The vertical singlet–triplet gap of NH₂CHCHCHCHBH₂, by partitioning

C₄H₈BN is the planar all-trans zigzag NH₂–CH–CH–CH–CH–BH₂, numbered 1 to 6 in that order. Its chain bonds lie in the yz plane at ±30° to +y, with the even atoms towards +z, and all its angles are 120°. It has N1–C2 = 1.36, C2–C3 = 1.37, C3–C4 = 1.44, C4–C5 = 1.38, C5–B6 = 1.52, N–H = 1.01, C–H = 1.09 and B–H = 1.19 Å. Ĥ is the Coulomb Hamiltonian of 6 π electrons (38 more are frozen) in 6 orbitals: π₁² π₂² π₃² of Hartree–Fock (RHF) in cc-pVDZ, and the 3 virtual π combinations closest to the STO-3G space. Its rounded integrals define a finite-basis problem, not the continuum one. Energies are in mEh, with totals counted from E(RHF) = −235.230 Eh. The Fock levels are π₁ −525 (56% on N1), π₂ −407 (34% on C4), π₃ −275 (31% on C5), π₄ 166 (34% on B6), π₅ 314 (35% on B6) and π₆ 422 (31% on C5). Percentages are uncertified weights of orbitals on atoms and, below, of vectors in excitations i → a of the RHF determinant (only the largest are listed). The active orbitals are then relaxed to minimize the mean energy of the two states below (CASSCF), and keep their names.

Bound G = E(triplet) − E(singlet) between the lowest states of each spin in these orbitals (labels in Cs), from growing sets of perturbatively selected configurations. Bounds are rounded outwards. Widths are taken from the printed bounds; other table entries, intermediate steps and diagnostics use unrounded values.

As an exception, the bounds on G come from the printed bounds on the two energies. The Ritz bound U is rounded up.

Each set starts from the heaviest configuration in its spin's lowest state, as found by an untimed diagonalization. The kept configurations give a Ritz bound U, with residual r. Replacing Ĥ's block among the others by anything smaller gives a lower bound, as a small Schur complement. Two choices are a flat floor q, and a scaled diagonal U + κ(D − U), with D each configuration's mean energy. The best q and κ are found from that whole block, and proved by Cholesky factorizations. For small r, the scaled bound is usually about U − e₂/κ, where e₂ = Σr²/(D − U) is the second-order correction.

The singlet (175 ¹A′ states) starts from RHF's occupations. Its largest second-order terms are 7.14 (π₃² → π₄²), 4.73 (π₃² → π₅²) and 4.50 (π₂² → π₄²). With a residual norm of 184.05 and q = 148, the flat bound is 74.98 − √(73.02² + 184.05²) ≈ −123.1.
kept | ms | U | ‖r‖ | q | flat bound | e₂ | κ | scaled bound | state that limits κ
1 | 16 | 2.0 | 184 | 148 | −123.1 | 42.5 | 0.32 | −92.5 | 21% π₃² → π₄²
3 | 14 | −7.6 | 171 | 149 | −118.5 | 32.6 | 0.40 | −76.5 | 9.6% π₂ → π₄
10 | 14 | −23.2 | 139 | 166 | −103.8 | 19.8 | 0.47 | −64.7 | 9.4% π₁ π₂ → π₄²
21 | 15 | −36.7 | 101 | 183 | −84.2 | 8.61 | 0.50 | −55.1 | 26% π₃ → π₄
43 | 15 | −45.5 | 52.8 | 413 | −52.9 | 1.83 | 0.58 | −49.1 | 9.2% π₁² π₃ → π₄² π₅
79 | 22 | −47.44 | 26.3 | 447 | −49.07 | 0.371 | 0.61 | −48.10 | 13% π₁² π₃ → π₄² π₅
With 43 kept, the scaled bound is 1.2 under the uncertified −47.921, and the flat one 5.0. Plain U − e₂ is no bound: with 1 kept it gives −40.5, above that −47.921.

The triplet (189 ³A′ states) starts from π₃ → π₄. Its largest second-order terms are 7.39 (π₂ → π₅), 6.15 (π₂ → π₄) and 4.75 (π₃ → π₅). With a residual norm of 165.76 and q = 137, the flat bound is 125.20 − √(11.80² + 165.76²) ≈ −41.0.
kept | ms | U | ‖r‖ | q | flat bound | e₂ | κ | scaled bound | state that limits κ
1 | 16 | 113.4 | 166 | 137 | −41.0 | 53.4 | 0.11 | −19.6 | 47% π₂ → π₄
3 | 15 | 105.6 | 161 | 243 | −1.4 | 43.7 | 0.31 | 14.1 | 15% π₂ π₃ → π₄²
9 | 16 | 86.1 | 138 | 288 | 13.5 | 22.5 | 0.42 | 37.2 | 12% π₃² → π₄ π₆
22 | 17 | 71.9 | 104 | 325 | 27.9 | 11.7 | 0.50 | 46.0 | 19% π₁ π₃ → π₄²
46 | 18 | 63.5 | 77.5 | 343 | 39.7 | 5.07 | 0.54 | 53.3 | 14% π₁² π₃ → π₄² π₆
85 | 25 | 58.1 | 41.1 | 351 | 46.7 | 1.23 | 0.63 | 55.8 | 14% π₁² π₂ → π₄² π₆
With 46 kept, the scaled bound is 3.3 under the uncertified 56.564, and the flat one 17. Plain U − e₂ is no bound: with 1 kept it gives 60.0, above that 56.564. Ignoring the signs outside the kept 46, as Gershgorin's discs do, would cut κ from 0.54 to −0.47.

Row by row, with the better lower bound, G lies in [−21.6, 205.9], [21.7, 182.1], [60.4, 150.8], [82.7, 127.0], [98.8, 112.6] and [103.24, 106.20]. The last is [2.809, 2.890] eV, with a width of 2.8% of the uncertified |G| = 104.5 mEh. In this space the singlet is lower, as row 2 is the first to show.

Varying N1–C2, with new orbitals and about 45% kept:
N1–C2 | singlet | energy | triplet | energy | G
1.20 Å | ¹A′, 93% RHF's occupations | [−12.50, −12.10] | ³A′, 87% π₃ → π₄ | [97.1, 98.3] | [109.20, 110.80]
1.36 Å | ¹A′, 92% RHF's occupations | [−48.10, −47.44] | ³A′, 84% π₃ → π₄ | [55.8, 58.1] | [103.24, 106.20]
1.50 Å | ¹A′, 91% RHF's occupations | [−37.00, −36.10] | ³A′, 81% π₃ → π₄ | [65.2, 67.9] | [101.30, 104.90]
1.60 Å | ¹A′, 91% RHF's occupations | [−18.11, −17.17] | ³A′, 79% π₃ → π₄ | [83.0, 87.8] | [100.17, 105.91]